Handy–Bessis bounds for a linear rotor in the potential −30 cos²θ + 8 cos³θ + 10 cos⁴θ, with M = 0

A linear rigid rotor at an angle θ to a field has H = J² + V, with V = −30 cos²θ + 8 cos³θ + 10 cos⁴θ, in units of its rotational constant. Its angular momentum about the field is M = 0, and J is not truncated. Bound the lowest level of this sector, E₀.

Bounds, including derived ones, are rounded outwards (lower ones down, upper ones up). Widths and widening factors come from the printed numbers.

Let z = cos θ, with a prime for d/dz. The lowest state has no node, so μₜ = ∫zᵗψ dz are the moments of a positive measure. For a test function h, (H − E)h = R with
  R = (z² − 1)h″ + 2zh′ + (10z⁴ + 8z³ − 30z² − E)h.
At E = E₀, ∫Rψ dz = 0. Taking h = zᵗ gives
  10μₜ₊₄ + 8μₜ₊₃ − 30μₜ₊₂ + [t(t + 1) − E]μₜ − t(t − 1)μₜ₋₂ = 0
With μ₀ = 1, in terms of E, μ₁, μ₂ and μ₃,
  μ₄ = 0.1E + 3μ₂ − 0.8μ₃
  μ₅ = −0.08E − 0.2μ₁ + 0.1Eμ₁ − 2.4μ₂ + 3.64μ₃
  μ₆ = 0.2 + 0.364E + 0.16μ₁ − 0.08Eμ₁ + 10.32μ₂ + 0.1Eμ₂ − 5.312μ₃
  μ₇ = (−200 − 664E − 160μ₁ + 455Eμ₁ − 19320μ₂ − 100Eμ₂ + 17462μ₃ + 125Eμ₃)/1250

Their Hankel matrix must be positive, also when weighted by 1 − z². For instance,
  μ₂μ₄ − μ₃² = 0.1Eμ₂ + 3μ₂² − 0.8μ₂μ₃ − μ₃² ≥ 0
Where that fails, some h has R > 0, which the integral above forbids at E₀. At E = −24,
  h = z² + z + 0.4
  h′ = 2z + 1
  h″ = 2
  R = 10z⁶ + 18z⁵ − 18z⁴ − 26.8z³ + 18z² + 26z + 7.6
R is positive for −1 < z < 1. As h > 0 too, the local energy E + R/h exceeds E, and E₀ > −24 (Barta).
At E = −19.26,
  h = z⁶ − 0.5z³ + 0.37z² + 0.07z + 0.069
  h′ = 6z⁵ − 1.5z² + 0.74z + 0.07
  h″ = 30z⁴ − 3z + 0.74
  R = 10z¹⁰ + 8z⁹ − 30z⁸ − 5z⁷ + 60.96z⁶ + 18.66z⁵ − 39.85z⁴ − 17.178z³ + 7.2762z² + 4.4882z + 0.58894
R is positive for −1 < z < 1, with minimum 0.0015 at z ≈ −0.758. Also h > 0, so E₀ > −19.26.
At E = −18,
  h = −z⁴ + z² + z + 0.31
  h′ = −4z³ + 2z + 1
  h″ = −12z² + 2
  R = −10z⁸ − 8z⁷ + 40z⁶ + 18z⁵ − 56.9z⁴ − 27.52z³ + 26.7z² + 20z + 3.58
R is positive for −1 < z < 1, with minimum 0.0076 at z ≈ −0.844. Here h changes sign at z ≈ −0.495. Kept only where h < 0, so that hR < 0, the test function is a trial state of energy below E, so E₀ < −18.
At E = −19.12,
  h = −z⁶ + 0.4z⁴ + 1.2z³ + 0.3z² + 0.28z + 0.041
  h′ = −6z⁵ + 1.6z³ + 3.6z² + 0.6z + 0.28
  h″ = −30z⁴ + 4.8z² + 7.2z + 0.6
  R = −10z¹⁰ − 8z⁹ + 34z⁸ + 15.2z⁷ − 60.52z⁶ − 30.8z⁵ + 39.298z⁴ + 29.272z³ + 1.506z² − 1.2864z + 0.18392
R is positive for −1 < z < 1, with minimum 0.0053 at z ≈ −0.599. Here h changes sign at z ≈ −0.157, so E₀ < −19.12.
The table has the best bounds found as more moments are used, each with an exactly checked h. Diagonalization guides the search for E. The interval's width is relative to the first excitation energy in this sector, E₁ − E₀ ≈ 10.8.

moments up to | matrix size | E₀ | width | seconds
z⁴ | 3 | [−28.1, 0.1] | 2.6 | 0.04
z⁶ | 4 | [−22.3, −7.9] | 1.3 | 0.04
z⁸ | 5 | [−19.8, −18.2] | 0.15 | 0.05
z¹⁰ | 6 | [−19.239, −19.13] | 0.010 | 0.05
z¹² | 7 | [−19.1920, −19.1884] | 3.3×10⁻⁴ | 0.07
z¹⁴ | 8 | [−19.19083, −19.18993] | 8.3×10⁻⁵ | 0.07
z¹⁶ | 9 | [−19.190409, −19.190373] | 3.3×10⁻⁶ | 0.09
z²⁰ | 11 | [−19.1903910, −19.1903908] | 1.9×10⁻⁸ | 0.1

With moments up to z¹⁰: leaving out the matrix weighted by 1 − z² widens the interval to [−19.26, −18.6], by a factor of 6.1.

Perturbation theory about the free rotor multiplies its lowest state by 1 + h₁ + h₂ + …, with
  h₁ = (−12z + 24z² − 4z³ − 3z⁴)/6
  h₂ = (−73080z + 40800z² − 44520z³ + 40560z⁴ − 6048z⁵ − 8240z⁶ + 1440z⁷ + 525z⁸)/7560
Its partial sums, of the terms as rounded, compare with the best bounds on E₀ as follows.

order | energy term | sum | (sum − nearer bound)/(E₁ − E₀)
0 and 1 | −8 | −8.000 | 1.0
2 | −680/63 ≈ −10.794 | −18.794 | 0.037
3 | ≈ −26.862 | −45.656 | −2.5
4 | ≈ −64.811 | −110.467 | −8.5
5 | ≈ −56.025 | −166.492 | −14

Let E* be the lowest level for M = 1. With test functions (1 − z²)^(1/2) h,
  R = (z² − 1)h″ + 4zh′ + (10z⁴ + 8z³ − 30z² + 2 − E)h
  10μₜ₊₄ + 8μₜ₊₃ − 30μₜ₊₂ + [(t + 1)(t + 2) − E]μₜ − t(t − 1)μₜ₋₂ = 0
  μ₄ = −0.2 + 0.1E + 3μ₂ − 0.8μ₃
  μ₅ = 0.16 − 0.08E − 0.6μ₁ + 0.1Eμ₁ − 2.4μ₂ + 3.64μ₃
  μ₆ = −0.528 + 0.364E + 0.48μ₁ − 0.08Eμ₁ + 9.72μ₂ + 0.1Eμ₂ − 5.312μ₃
At E = −10.3,
  h = z⁶ + 0.5z⁴ − 0.5z³ + 0.55z² − 0.05z + 0.112
  h′ = 6z⁵ + 2z³ − 1.5z² + 1.1z − 0.05
  h″ = 30z⁴ + 6z² − 3z + 1.1
  R = 10z¹⁰ + 8z⁹ − 25z⁸ − z⁷ + 52.8z⁶ + 18.9z⁵ − 25.63z⁴ − 12.754z³ + 2.905z² + 2.185z + 0.2776
R is positive for −1 < z < 1, with minimum 0.0062 at z ≈ −0.252. Also h > 0, so E* > −10.3.
At E = −10,
  h = −z⁶ + z⁵ − 0.2z⁴ + z³ − 0.5z² + 0.37z − 0.05
  h′ = −6z⁵ + 5z⁴ − 0.8z³ + 3z² − z + 0.37
  h″ = −30z⁴ + 20z³ − 2.4z² + 6z − 1
  R = −10z¹⁰ + 2z⁹ + 36z⁸ − 21.6z⁷ − 57z⁶ + 21.7z⁵ + 39.46z⁴ − 1.5z³ − 7.1z² − 0.08z + 0.4
R is positive for −1 < z < 1, with minimum 0.0039 at z ≈ −0.400. Here h changes sign at z ≈ 0.158, so E* < −10.
Moments up to z²⁰ put E* in [−10.1381364, −10.1381361], and E* − E₀ in [9.0522544, 9.0522549].